Is there a complete gap above band 1 of an oblique lattice with plane group p2?

An atom in the infinite continuum has H = −∇² + V with

V = cos x + 2 cos y.

The coordinates are the phases bᵢ·r of the cell's reciprocal basis, so ∇² = ∂x² + 0.5∂x∂y + 1.25∂y², with energies in units of ħ²b₁²/2m. Reciprocal vectors G = (h, j) have integer entries, and |G|² = h² + 0.5hj + 1.25j². Bound Δ = min E₂(k) − max E₁(k), over the whole Brillouin zone of the primitive cell. Γ is the point k = 0.

Bounds are rounded outwards (lower ones down, upper ones up), and squared distances are rounded up. Percentages and bounds on Δ come from the printed numbers, unless marked “before rounding” or “by slope”.

Term by term, V ≥ v = −(1×1 + 2×1) = −3. Treated as separate oscillators (uncertified), the wells give Δ ≈ 1.4.

well at (in units of π) | per primitive cell | V | curvatures κ | quanta √(2κ) | lowest level
(1, 1) | 1 | −3.00 | 0.921, 2.58 | 1.36, 2.27 | −1.19

Symmetry and time reversal leave 1/2 of the zone, a polygon with corners (5/38, −10/19), (−5/38, 10/19), (23/38, −8/19), (15/38, 8/19) and (15/38, −11/19), where |k|² ≤ 35/76. Plane waves up to a cutoff give upper bounds. On the rest H(k) ≥ d(G) = (|G| − |k|max)² − 3. If every d exceeds 0, subtracting Σ V|G⟩⟨G|V/(d) over them (Schur) gives a lower matrix, whose levels below 0 are lower bounds at every k. Where a coarse search puts the edges, the two matrices give:

G² up to | waves | least d | E₁ at (1/2, −1/2) | E₂ at (1/2, 0)
4 | 11 | (√4.25 − 0.679)² − 3 ≈ −1.1 | ≤ −1.163, no lower bound | ≤ −0.300, no lower bound
7 | 23 | (√8.75 − 0.679)² − 3 ≈ 2.2 | [−1.327, −1.315] | [−0.4144, −0.4049]
17 | 51 | (√18.25 − 0.679)² − 3 ≈ 9.9 | [−1.320043, −1.319995] | [−0.408749, −0.408730]

With 51 waves, the symmetry points and corners show that Δ ≤ −0.408 + 1.321 = 0.913:

k | levels for V = 0 | E₁ | E₂
Γ | 0, 1 (×2) | [−1.359, −1.358] | [−0.118, −0.117]
(1/2, 0) | 1/4 (×2) | [−1.332, −1.331] | [−0.409, −0.408]
(0, 1/2) | 5/16 (×2) | [−1.347, −1.346] | [−0.124, −0.123]
(1/2, −1/2) | 7/16 (×2) | [−1.321, −1.319] | [−0.406, −0.405]
(5/38, −10/19) | 0.33 (×2) | [−1.343, −1.342] | [−0.197, −0.196]
(23/38, −8/19) | 0.46 (×3) | [−1.324, −1.323] | [−0.387, −0.386]

In between, use that H(k) − |k|² is affine in k. Cut the domain into six cells and freeze the lowest state of each centre. Its energy is at least E₁ and convex in k, so the corners prove E₁ ≤ −1.099:

corners | top Ritz value there
(0, 0), (−5/38, 10/19), (15/38, 8/19) | −1.216, −1.270, −1.207
(5/38, −10/19), (0, 0), (5/19, −1/19) | −1.200, −1.314, −1.296
(5/38, −10/19), (23/38, −8/19), (5/19, −1/19) | −1.232, −1.234, −1.251
(5/38, −10/19), (23/38, −8/19), (15/38, −11/19) | −1.276, −1.238, −1.317
(5/19, −1/19), (0, 0), (15/38, 8/19) | −1.310, −1.287, −1.155
(5/19, −1/19), (23/38, −8/19), (15/38, 8/19) | −1.310, −1.123, −1.099

For E₂, cut the domain afresh, and in each cell add to the lower matrix a large multiple of the projector on the centre's lowest state. That has rank one, so the least eigenvalue μ is still at most E₂. For any point c, μ − |k − c|² is concave in k, so its least value at the corners bounds the whole cell. With rounded entries this gives E₂ ≥ −0.635:

corners | μ there | c | squared distance to c | least difference
(0, 0), (−5/38, 10/19), (15/38, 8/19) | −0.119, −0.237, −0.448 | (0.34, 0.36) | 0.339, 0.218, 0.010 | −0.458
(5/38, −10/19), (0, 0), (5/19, −1/19) | −0.202, −0.135, −0.320 | (0.22, −0.2) | 0.156, 0.077, 0.033 | −0.358
(5/38, −10/19), (23/38, −8/19), (5/19, −1/19) | −0.222, −0.472, −0.319 | (0.55, −0.36) | 0.245, 0.007, 0.157 | −0.479
(5/38, −10/19), (23/38, −8/19), (15/38, −11/19) | −0.251, −0.440, −0.387 | (0.54, −0.44) | 0.194, 0.006, 0.056 | −0.446
(5/19, −1/19), (0, 0), (15/38, 8/19) | −0.313, −0.148, −0.405 | (0.35, 0.25) | 0.136, 0.245, 0.043 | −0.449
(5/19, −1/19), (23/38, −8/19), (15/38, 8/19) | −0.336, −0.448, −0.393 | (0.51, −0.03) | 0.065, 0.182, 0.242 | −0.635

Conversely, E₁ ≥ −1.320043 at (1/2, −1/2) and E₂ ≤ −0.408730 at (1/2, 0), so Δ ≤ 0.911313. The slack is the distance to that, as a share of its size. Now bisect the worst cell repeatedly, each half keeping its parent's bound if that is better. Here the corner values and distances aren't rounded. For comparison, the last column uses only that √(E + 3) has slope at most 1 in k, with at least as many cells.

cells | max E₁ ≤ | min E₂ ≥ | Δ ≥ | slack | time | Δ ≥, by slope
3 + 3 | −0.816 | −0.662 | 0.154 | 83% | 17 ms | −3.254
6 + 6 | −1.099 | −0.632 | 0.467 | 49% | 43 ms | −1.883
24 + 24 | −1.279 | −0.428 | 0.851 | 6.6% | 0.2 s | −0.234
100 + 100 | −1.3175 | −0.4092 | 0.9083 | 0.33% | 0.8 s | 0.404
400 + 400 | −1.319995 | −0.408749 | 0.911246 | 0.0074% | 3.2 s | 0.693

So 0.911246 ≤ Δ ≤ 0.911313, and the gap is complete. Before rounding, the cutoff's uncertainty in the two levels behind the upper bound makes up nearly all of this interval. Discarding the cells whose bounds rule them out puts the maximum within 0.074 of (1/2, −1/2), up to symmetry. The oscillator estimate is about 1.5 times the gap.

The same proof at other depths gives:

V scaled by | max E₁ | min E₂ | Δ
0.25 | [0.135, 0.136] | [0.264, 0.269] | [0.128, 0.134]
0.5 | [−0.311, −0.310] | [0.125, 0.126] | [0.435, 0.437]
0.75 | [−0.801, −0.798] | [−0.112, −0.111] | [0.686, 0.690]
1 | [−1.320043, −1.319995] | [−0.408749, −0.408730] | [0.911246, 0.911313]